The dipole moment μ_z of 2-chlorothiophene from density matrices under an energy cap

2-Chlorothiophene, C₄H₃ClS, is the planar ring S–C(Cl)–CH–CH–CH, numbered 1 to 5 in that order, with Cl6 on C2. The ring atoms lie on a circle in the yz plane, with z pointing from its centre to S1 and numbers increasing from +z towards +y, and outside bonds are radial. It has S1–C2 = 1.73, C2–C3 = 1.39, C3–C4 = 1.42, C4–C5 = 1.38, C5–S1 = 1.72, C2–Cl6 = 1.72 and C–H = 1.09 Å. Ĥ is the Coulomb Hamiltonian of 8 π electrons (52 more are frozen) in 6 orbitals: π₁² π₂² π₃² π₄² of Hartree–Fock (RHF) in cc-pVDZ, and the 2 virtual π combinations closest to the STO-3G space. Its rounded integrals define a finite-basis problem, not the continuum one. Energies are in mEh, with totals counted from E(RHF) = −1010.219 Eh. The Fock levels are π₁ −560, π₂ −484 (60% on Cl6), π₃ −354 (53% on S1), π₄ −326 (32% on C5), π₅ 198 (32% on C2) and π₆ 341 (39% on C4). Percentages are uncertified weights of orbitals on atoms and, below, of vectors in excitations i → a of the RHF determinant (only the largest are listed).

ψ is the lowest of 105 ¹A′ states (in Cs), and A is the dipole moment μ_z, Σqz over all charges q, about the centre of nuclear charge (in D). Operators are projected on these states. Enclose ⟨A⟩ in ψ by semidefinite programs over the 372 elements of the one- and two-electron density matrices, given the electron number N, the spin S and an upper bound U on the energy. Bounds are rounded outwards. Widths are taken from the printed bounds; other table entries, intermediate steps and diagnostics use unrounded values.

The one-electron matrix of A has the rounded eigenvalues −5.22, −0.77, 0.12, 0.19, 6.16, 6.23, and the frozen electrons add −3.74. Filling the unrounded ones from either end with 4 pairs gives A₋ = −15.2 ≤ A ≤ A₊ = 21.7. Shell by shell, RHF gives −3.744 (frozen electrons) + 2×0.142 (π₁) − 2×0.335 (π₂) + 2×0.081 (π₃) + 2×1.445 (π₄) ≈ −1.08. Every state has ⟨O†O⟩ ≥ 0 for O ~ aa (D), a†a† (Q) and a†a (G), and ⟨O†O + OO†⟩ ≥ 0 for aaa (T1) and a†aa (T2). For O ~ a†a that keep its spin and spatial symmetry, the eigenstate ψ also obeys 15 Brillouin equations ⟨[Ĥ, O]⟩ = 0 (B) and, being the lowest, stability, ⟨[O†, [Ĥ, O]]⟩ ≥ 0 (St). So ⟨A⟩ lies between the extremes of A over all density matrices that pass these tests and have ⟨Ĥ⟩ ≤ U; no gap is needed. With U = −46.84, from full CI, verified dual solutions give these intervals, whose widths are in units of 0.120, the distance from RHF's −1.078 to the uncertified true −1.198:
conditions | largest block | seconds | energy ≥ | ⟨A⟩ | width
D and occupations ≤ 2 | 21 | 0.50 | −1810 | [−15.2, 21.7] | 310
DQ | 21 | 0.82 | −89 | [−4.0, 2.4] | 53
DQG | 36 | 1.8 | −49.5 | [−2.0, −0.3] | 14
DQG + B | 36 | 1.7 | −49.5 | [−1.42, −0.88] | 4.5
DQG + T1 + T2 | 216 | 34 | −46.856 | [−1.26, −1.13] | 1.1
DQG + T1 + T2 + B | 216 | 31 | −46.856 | [−1.218, −1.178] | 0.33

B removes 68% of the DQG width. It cannot raise the energy bound, since the relaxed set is closed under orbital rotations. T1 and T2 take the distance from that bound to U from 2.66 to 0.016, for which a square-root law predicts a width of 1.7×√(0.016/2.66) ≈ 0.13; it is 0.13. Keeping occupations between 0 and 2, DQG + B gives [−1.50, −0.77] without D, [−1.5, −0.2] without Q and [−2.0, 0.7] without G.

On states of this N and S, with the squares O†O sorted by O's spin, the DQG certificates read, with rounded multipliers, A + 2.0 ⪰ 0.150(U − Ĥ) + squares, whose mean in ψ includes 44% from singlet G, 17% from triplet G and 16% from singlet Q; and −0.3 − A ⪰ 0.158(U − Ĥ) + squares, whose mean in ψ includes 41% from singlet G, 29% from singlet Q and 12% from triplet G. DQG's extreme one-electron density matrices (uncertified) differ most in:
element | of A | at the minimum | in ψ | at the maximum
π₃–π₅ | 3.38 | −0.106 | −0.019 | 0.069
π₄–π₆ | 2.54 | −0.025 | 0.008 | 0.043
π₅ | 0.72 | 0.092 | 0.080 | 0.081
π₂–π₆ | 0.59 | −0.002 | 0.004 | 0.010
The minimum has |⟨[Ĥ, O]⟩| = 83 for the rotation of π₃ into π₅, and a violated doublet T2 condition, led by a†(π₄) a(π₃) a(π₅). The maximum has |⟨[Ĥ, O]⟩| = 81 for the rotation of π₃ into π₅, and a violated doublet T2 condition, led by a†(π₄) a(π₃) a(π₅).

Looser caps give these intervals, beside the extremes over genuine states under the same cap:
cap U | all ¹A′ states (uncertified) | DQG | DQG + B | DQG + B + St
none | – | [−15.2, 21.7] | [−10.3, 20.4] | [−5.7, 11.0]
0 (RHF) | [−4.5, 2.4] | [−4.6, 2.6] | [−2.4, 0.6] | [−2.3, 0.6]
−45.4 (CISD) | [−1.8, −0.6] | [−2.2, −0.1] | [−1.48, −0.80] | [−1.48, −0.80]
−46.84 (full CI) | [−1.247, −1.150] | [−2.0, −0.3] | [−1.42, −0.88] | [−1.42, −0.88]

Under the RHF and CISD caps, DQG + B gives a narrower interval than perfect knowledge of which density matrices belong to states would. With no cap, B and St leave 45% of DQG's interval, and B alone 83%. The RHF value, −1.0777, is first excluded by DQG + T1 + T2, and DQG + T1 + T2 + B proves that correlation in this space lowers ⟨A⟩ by 0.100 to 0.141 D. ⟨A⟩ is negative, as DQG is the first to prove.